Building a superpotential for the cosh potential, one function at a time

In the continuum in three dimensions, H = −∇² + V(r) (ħ = 1, mass ½), with V(r) = 0.5 cosh(r). Bound the lowest level E with ℓ = 0 and with ℓ = 1 by factorizing H. Errors are relative to the kinetic energy.

Bounds are rounded outwards (lower ones down, upper ones up). Errors come from the printed numbers, unless stated otherwise.

For ℓ = 0 and any φ(r), let A = d/dr − 1/r + φ. On reduced radial functions H = A†A + L, where L = V + φ′ + 2φ/r − φ², so E ≥ inf L (Barta), as A†A ≥ 0. If the solution of Au = 0 has a finite norm and energy, it gives the upper bound ⟨L⟩. Maximizing inf L is a convex problem. Of 27 candidate terms, each step adds the one that does best and can be rounded and proved in interval arithmetic, with near ties going to the shorter formula. A few of the others, picked by rank, are compared with it, using unrounded and uncertified optima. The tables give each step's bounds, L at a few radii, and the time to round and prove the lower bound. Errors are measured from the middle of the node count's interval.

1. Alone, r/√(25 + r²) leaves an error of 17%. Using r/(25 + r²) instead would make it 1.3 times as large, and using r e^(−0.04r²) instead would make it 1.4 times as large. With φ = 3r/√(25 + r²), L = 0.5 cosh(r) + 9/√(25 + r²) − 9r²/(25 + r²) − 3r²/(25 + r²)^(3/2) ≥ 2.1, tightest at r ≈ 1.5. Here u = r exp(−3√(25 + r²)).
2. Adding r e^(−0.04r²) removes 96% of the error. That gain would be 89% as large with r/(25 + r²), under 1% with 1/√r and under 1% with a constant. With φ = 10.8r/√(25 + r²) − 1.5734r e^(−0.04r²), L = 0.5 cosh(r) − 4.7202e^(−0.04r²) + 0.125872r²e^(−0.04r²) + 32.4/√(25 + r²) − 2.47558756r²e^(−0.08r²) + 33.98544r²e^(−0.04r²)/√(25 + r²) − 116.64r²/(25 + r²) − 10.8r²/(25 + r²)^(3/2) ≥ 2.2596, tightest at r ≈ 0 and 1.9. Here u = r exp(−10.8√(25 + r²) − 19.6675e^(−0.04r²)).
3. Adding r/(25 + r²) removes 75% of the error. That gain would be 91% as large with r e^(−0.25r²), 36% with e^(−0.2r) and 20% with 1/r. With φ = 10.4r/√(25 + r²) − 2.36r e^(−0.04r²) + 21.74r/(25 + r²), φ′ = 260/(25 + r²)^(3/2) + 0.0944(2r² − 25)e^(−0.04r²) − 21.74(5 + r)(r − 5)/(25 + r²)² and L ≥ 2.2649, tightest at r ≈ 1.1.
4. Adding r e^(−0.25r²) removes 77% of the error. That gain would be 68% as large with r/√(4 + r²). With φ = 5.5r/√(25 + r²) − 4.07r e^(−0.04r²) + 91.48r/(25 + r²) − 0.10043r e^(−0.25r²), φ′ = 137.5/(25 + r²)^(3/2) + 0.1628(2r² − 25)e^(−0.04r²) − 91.48(5 + r)(r − 5)/(25 + r²)² + 0.050215(r² − 2)e^(−0.25r²) and L ≥ 2.26629, tightest at r ≈ 0, 1.5 and 2.5.
5. Adding r/√(4 + r²) removes 60% of the error. That gain would be 97% as large with r/(4 + r²). With φ = 2.5r/√(25 + r²) − 4.99r e^(−0.04r²) + 129.6r/(25 + r²) − 0.18866r e^(−0.25r²) + 0.16744r/√(4 + r²), φ′ = 62.5/(25 + r²)^(3/2) + 0.1996(2r² − 25)e^(−0.04r²) − 129.6(5 + r)(r − 5)/(25 + r²)² + 0.09433(r² − 2)e^(−0.25r²) + 0.66976/(4 + r²)^(3/2) and L ≥ 2.26654, tightest at r ≈ 0.93, 1.7 and 2.8.

A validated node count gives 2.26670925 < E < 2.26670927, with a kinetic energy near 1.00.
step | lower | error | upper | error | L(0.2) | L(0.79) | L(1.4) | L(2) | L(3) | time
1 | 2.1 | 17% | 2.344 | 7.7% | 2.29 | 2.21 | 2.11 | 2.23 | 4.06 | 30 ms
2 | 2.2596 | 0.71% | 2.26703 | 0.032% | 2.2600 | 2.2619 | 2.2618 | 2.2602 | 2.474 | 90 ms
3 | 2.2649 | 0.18% | 2.266741 | 0.0032% | 2.2685 | 2.2657 | 2.2654 | 2.2663 | 2.3118 | 0.1 s
4 | 2.26629 | 0.042% | 2.2667134 | 0.00041% | 2.26635 | 2.26658 | 2.26633 | 2.26665 | 2.27522 | 0.3 s
5 | 2.26654 | 0.017% | 2.2667104 | 0.00011% | 2.26709 | 2.26656 | 2.26658 | 2.26667 | 2.26790 | 0.3 s

Refitting without one term multiplies the final unrounded error by 1.7 (r/√(25 + r²)), 12 (r e^(−0.04r²)), 7.7 (r/(25 + r²)), 5.1 (r e^(−0.25r²)) and 2.5 (r/√(4 + r²)). At step 5 the dual optimum (uncertified), the lowest-energy distribution that these terms can't rule out, puts probabilities 0.46, 0.48 and 0.06 at r ≈ 0.854, 1.75 and 2.75. Its ⟨r⟩ ≈ 1.40 and ⟨V⟩ ≈ 1.27 compare with the true 1.39 and 1.27.

For ℓ = 1, L = V + φ′ + 4φ/r − φ².

1. Alone, r/√(25 + r²) leaves an error of 13%. Using r/(25 + r²) instead would make it 1.3 times as large, and using r e^(−0.04r²) instead would make it 1.4 times as large. With φ = 3.5r/√(25 + r²), L = 0.5 cosh(r) + 17.5/√(25 + r²) − 12.25r²/(25 + r²) − 3.5r²/(25 + r²)^(3/2) ≥ 3.35, tightest at r ≈ 2.0. Here u = r² exp(−3.5√(25 + r²)).
2. Adding r e^(−0.04r²) removes 93% of the error. That gain would be 87% as large with r/(25 + r²). With φ = 11.1r/√(25 + r²) − 1.6046r e^(−0.04r²), L = 0.5 cosh(r) − 8.023e^(−0.04r²) + 0.128368r²e^(−0.04r²) + 55.5/√(25 + r²) − 2.57474116r²e^(−0.08r²) + 35.62212r²e^(−0.04r²)/√(25 + r²) − 123.21r²/(25 + r²) − 11.1r²/(25 + r²)^(3/2) ≥ 3.576, tightest at r ≈ 0 and 2.2. Here u = r² exp(−11.1√(25 + r²) − 20.0575e^(−0.04r²)).
3. Adding r/(25 + r²) removes 78% of the error. That gain would be 92% as large with r e^(−0.25r²). With φ = 10.3r/√(25 + r²) − 2.6r e^(−0.04r²) + 29.02r/(25 + r²), φ′ = 257.5/(25 + r²)^(3/2) + (0.208r² − 2.6)e^(−0.04r²) − 29.02(5 + r)(r − 5)/(25 + r²)² and L ≥ 3.5884, tightest at r ≈ 1.4 and 2.6.

A validated node count gives 3.5919396 < E < 3.5919397, with a kinetic energy near 1.80.
step | lower | error | upper | error | L(0.6) | L(1.2) | L(1.8) | L(2.4) | L(3) | time
1 | 3.35 | 13% | 3.680 | 4.9% | 3.88 | 3.60 | 3.37 | 3.52 | 4.63 | 30 ms
2 | 3.576 | 0.89% | 3.59272 | 0.043% | 3.580 | 3.585 | 3.581 | 3.582 | 3.723 | 0.1 s
3 | 3.5884 | 0.20% | 3.591999 | 0.0033% | 3.5977 | 3.5892 | 3.5905 | 3.5901 | 3.6036 | 0.1 s

At step 3 the dual optimum (uncertified), the lowest-energy distribution that these terms can't rule out, puts probabilities 0.7008 and 0.2992 at r ≈ 1.463 and 2.585. Its ⟨r⟩ ≈ 1.80 and ⟨V⟩ ≈ 1.79 compare with the true 1.79 and 1.79.

These factorizations alone put the excitation energy between 1.3216 and 1.3255.